Ground-state bootstrap of two planar rotors with gear-like coupling

The angles φⱼ have period 2π, and nⱼ = −i ∂/∂φⱼ has no cut-off. H = n₁² + n₂² + V, with
  V = −cos 2φ₁ − cos 2φ₂ − 2 cos(2φ₁ + φ₂).
Bound the ground energy E₀ on both sides.

Bounds are rounded outwards (lower ones down, upper ones up). Gaps and growth factors come from the printed numbers.

The ground state is invariant under φ₁ → φ₁ + π and (φ₁, φ₂) → (−φ₁, −φ₂). For an angle θ, write i[H, θ] = 2κm with [θ, m] = i, and V′ = i[m, V]. The stationarity of m sin tθ is the recursion 2κt⟨m cos tθ m⟩ = ⟨V′ sin tθ⟩ − ½κt³⟨cos tθ⟩. For instance, at t = 1:
  θ = 2φ₁ + φ₂: κ = 5, m = 0.4n₁ + 0.2n₂, V′ = 0.8 sin 2φ₁ + 0.4 sin 2φ₂ + 2 sin(2φ₁ + φ₂)
    ⟨m cos θ m⟩ = 0.1 + 0.04⟨cos φ₂⟩ − 0.25⟨cos(2φ₁ + φ₂)⟩ + 0.02⟨cos(2φ₁ − φ₂)⟩ − 0.04⟨cos(4φ₁ + φ₂)⟩ − 0.02⟨cos(2φ₁ + 3φ₂)⟩ − 0.1⟨cos(4φ₁ + 2φ₂)⟩
  θ = 2φ₁: κ = 4, m = 0.5n₁, V′ = sin 2φ₁ + 2 sin(2φ₁ + φ₂)
    ⟨m cos θ m⟩ = (1 + 2⟨cos φ₂⟩ − 4⟨cos 2φ₁⟩ − ⟨cos 4φ₁⟩ − 2⟨cos(4φ₁ + φ₂)⟩)/16
  θ = 2φ₂: κ = 4, m = 0.5n₂, V′ = sin 2φ₂ + sin(2φ₁ + φ₂)
    ⟨m cos θ m⟩ = (1 − 4⟨cos 2φ₂⟩ + ⟨cos(2φ₁ − φ₂)⟩ − ⟨cos 4φ₂⟩ − ⟨cos(2φ₁ + 3φ₂)⟩)/16

For a real periodic F, H is the local energy ε = (H exp F)/exp F plus a positive form in the operators ∂ⱼ − ∂ⱼF. Take
  F = 0.22 cos 2φ₁ + 0.23 cos 2φ₂ + 0.23 cos(2φ₁ + φ₂)
  ∂₁F = −0.44 sin 2φ₁ − 0.46 sin(2φ₁ + φ₂)
  ∂₂F = −0.46 sin 2φ₂ − 0.23 sin(2φ₁ + φ₂)
  ε = −0.33485 − 0.2024 cos φ₂ − 0.12 cos 2φ₁ − 0.08 cos 2φ₂ − 0.85 cos(2φ₁ + φ₂) − 0.1058 cos(2φ₁ − φ₂) + 0.0968 cos 4φ₁ + 0.1058 cos 4φ₂ + 0.2024 cos(4φ₁ + φ₂) + 0.1058 cos(2φ₁ + 3φ₂) + 0.13225 cos(4φ₁ + 2φ₂)
A sum of squares proves ε ≥ −1.33, so E₀ ≥ −1.33. With more harmonics,
  F = 0.26 cos φ₂ + 0.26 cos 2φ₁ + 0.18 cos 2φ₂ + 0.29 cos(2φ₁ + φ₂) − 0.02 cos(4φ₁ + φ₂)
  ε = −0.44745 − 0.1352 cos φ₂ + 0.0168 cos 2φ₁ − 0.2462 cos 2φ₂ − 0.5084 cos(2φ₁ + φ₂) − 0.1044 cos(2φ₁ − φ₂) + 0.0936 cos 3φ₂ + 0.1404 cos 4φ₁ + 0.0754 cos(2φ₁ + 2φ₂) + 0.0648 cos 4φ₂ − 0.0384 cos(4φ₁ + φ₂) + 0.0072 cos(4φ₁ − φ₂) + 0.1044 cos(2φ₁ + 3φ₂) + 0.20505 cos(4φ₁ + 2φ₂) − 0.0416 cos(6φ₁ + φ₂) − 0.0072 cos(4φ₁ + 3φ₂) − 0.0522 cos(6φ₁ + 2φ₂) + 0.0034 cos(8φ₁ + 2φ₂)
Now ε ≥ −1.11, so E₀ ≥ −1.11.

At level L, an operator O combines products of up to L of V's exponentials, and of up to L − 1 with one nⱼ. Every state has ⟨O†O⟩ ≥ 0, and the ground state is stationary and has ⟨O†[H, O]⟩ ≥ 0 too. The least and greatest ⟨H⟩ that they allow bound E₀, by exactly checked semidefinite duals. The gap is from the lower bound to the best trial energy, relative to the energy gained from V, −E₀ ≈ 0.743.

L | operators | lower, from ⟨O†O⟩ alone | lower | upper | gap | seconds
1 | 9 | −1.332 | −1.033 | none | 0.39 | 0.07
2 | 39 | −0.771 | −0.7465 | 1.097 | 0.0045 | 0.6
3 | 103 | −0.7443 | −0.743169514 | 0.340 | 6.7×10⁻⁸ | 12

Trial states give E₀ ≤ −0.607 (a product state) and E₀ ≤ −0.743169464 (all |nⱼ| ≤ 15). With constraints left out at level 2:

restriction | lower | distance from the best trial energy grows by
⟨O†[H, O]⟩ ≥ 0 only at level 1, stationarity kept | −0.766 | ×6.9
no product of two exponentials | −0.845 | ×31
no new operator uses 2φ₁ + φ₂ | −0.838 | ×28
no new operator uses 2φ₁ | −0.828 | ×25
no new operator uses 2φ₂ | −0.796 | ×16

The constraints bound other means too. The last two columns are uncertified.

mean of | certified at level 2, with ⟨H⟩ ≤ the trial energy | an optimum of ⟨O†O⟩ ≥ 0 at level 1 | product state
cos(2φ₁ + φ₂) | [0.425, 0.460] | 0.54 | 0.37
cos 2φ₁ | [0.393, 0.441] | 0.55 | 0.49
cos 2φ₂ | [0.305, 0.350] | 0.44 | 0.40
n₁² | [0.490, 0.569] | 0.48 | 0.53
n₁n₂ | [0.127, 0.149] | 0.11 | 0 within 10⁻⁴
n₂² | [0.321, 0.395] | 0.27 | 0.48

Second-order perturbation theory gives −0.6500, which is provably too high.